Ground state of 23 particles with the logarithmic repulsion −ln r on a hemisphere

23 identical classical particles lie on the part z ≥ 0 of the sphere ρ² + z² = 1 (ρ is the distance from the z axis). Each of the 253 pairs adds v = −ln r, with r the straight-line distance. Enclose the lowest energy E₀ over all configurations.

Bounds, including the cost of any other n, are rounded outwards (lower ones down, upper ones up). Gaps come from the printed bounds.

The tangent in r² at r = 1.45 gives v ≥ 0.12843 − 0.23782r² (rounded outwards). All points lie in a ball of squared radius 1, so Σ_pairs r² ≤ 529, and E₀ ≥ −93.4. A regular 23-gon at ρ = 1 has the distances 0.272, 0.54, 0.797, 1.039, 1.262, 1.462, 1.634, 1.776, 1.885, 1.958, 1.995. Unrounded, they give v = 1.30, 0.617, 0.227, −0.0384, −0.233, −0.380, −0.491, −0.574, −0.634, −0.672, −0.691, so E₀ ≤ −36.0.

The best of 600 numerical descents (point group C2), with its particles grouped by place on the meridian, and with distances and energies from the unrounded positions:
particles | ρ | z | azimuths φ (°) | nearest r | Σv within
1 | 0 | 1 | – | 0.798 | 0
6 | 0.732 | 0.682 | 49 109 169 229 289 349 | 0.732 | −0.6866
16 | 1 | 0 | 0 22 45 67 90 112 135 157 180 202 225 247 270 292 315 337 | 0.389 | −22.1805
Pairs between rows add 1.3556 (1 with 2), −5.5452 (1 with 3), −24.9533 (2 with 3). The total, verified and rounded up, gives E₀ ≤ −52.0100.

Let K(x, x′) = Σ_m K_m(s, s′) cos m(φ − φ′), s being the place on the meridian. If each K_m is a positive semidefinite form in a few functions of s, then Σ_ij K, with i = j included, is a sum of squares. Subtracting it and sharing the one-body terms among the pairs gives E₀ ≥ 253 min [v − 2K(x, x′) + W(x) + W(x′)] with W = −K(x, x)/22. With functions adapted to the trial configuration above, a semidefinite program picks K at sampled positions, and the minimum is then bounded rigorously on small cells that cover all positions. Its dual, the relaxed optimum, is a pair distribution that no configuration need have. The table gives its (uncertified) particle count and mean z in zones cut midway between the rows above. Gaps are relative to 23a|v′(a)| = 23.0, with a = 0.388 the median nearest distance.
functions for m = 0, 1, … | relaxed optimum | lower bound | gap | seconds
4 2 2 1 | 1.59 at 0.94, 1.57 at 0.83, 19.84 at 0.05 | −63.1 | 48% | 8.3
5 3 3 2 2 1 | 1.34 at 0.96, 3.34 at 0.76, 18.32 at 0.03 | −56.02 | 17% | 8.9
6 5 4 4 3 3 2 2 1 | 1.03 at 0.98, 5.12 at 0.72, 16.85 at ≈0 | −52.802 | 3.4% | 11
9 7 6 6 5 5 4 4 3 3 2 1 1 1 | 1 at 1, 5.6 at 0.7, 16.4 at ≈0 | −52.0662 | 0.24% | 22
11 10 9 9 8 7 7 6 6 5 5 4 4 3 3 2 1 1 1 | 1 at 1, 5.63 at 0.7, 16.37 at ≈0 | −52.0442 | 0.15% | 21

A harmonic costs nothing on a thin ring where its own sum vanishes. On the trial's largest row, the unrounded angles give Σ_ij cos m(φ − φ′) = 0, 0, 0, 6×10⁻⁷, 0, 0.004, 0, 0, 0, 0.01, 0, 3×10⁻⁶, 0, 3×10⁻⁸ for m = 1 to 14. Of the best kernel's gap of 0.0342 (with shares from unrounded values), 53% is the trial's Σ_ij K, led by m = 0 (52%). Passing from sampled positions to whole cells loses 18%, and the rest is pairs above the minimum.

The number n of particles with z > cos(3π/8) ≈ 0.383 is 7 in the trial and 6.63 in the best kernel's relaxed optimum. Once n is fixed, pairs with two, one or no particles there can have separate minima. For n = 7 a new kernel gives 21 × (−0.1889309) + 112 × (−0.2048735) + 120 × (−0.2091948) ≥ −52.0168. One more kernel is made for n = 0 to 6 together and one for n = 8 to 23 together (50 s in all), and each n takes the best bound from any kernel, the earlier ones included:
n | E, at least
0 to 4 | −51.3862
5 | −51.6442
6 | −51.9532
7 | −52.0168
8 | −51.6226
9 | −51.0801
10 to 23 | −50.5678
Every ground state thus has n = 7, and any other n costs at least 0.056 more. In all, −52.0168 ≤ E₀ ≤ −52.0100, a gap of 0.030% against the tangent's 180%.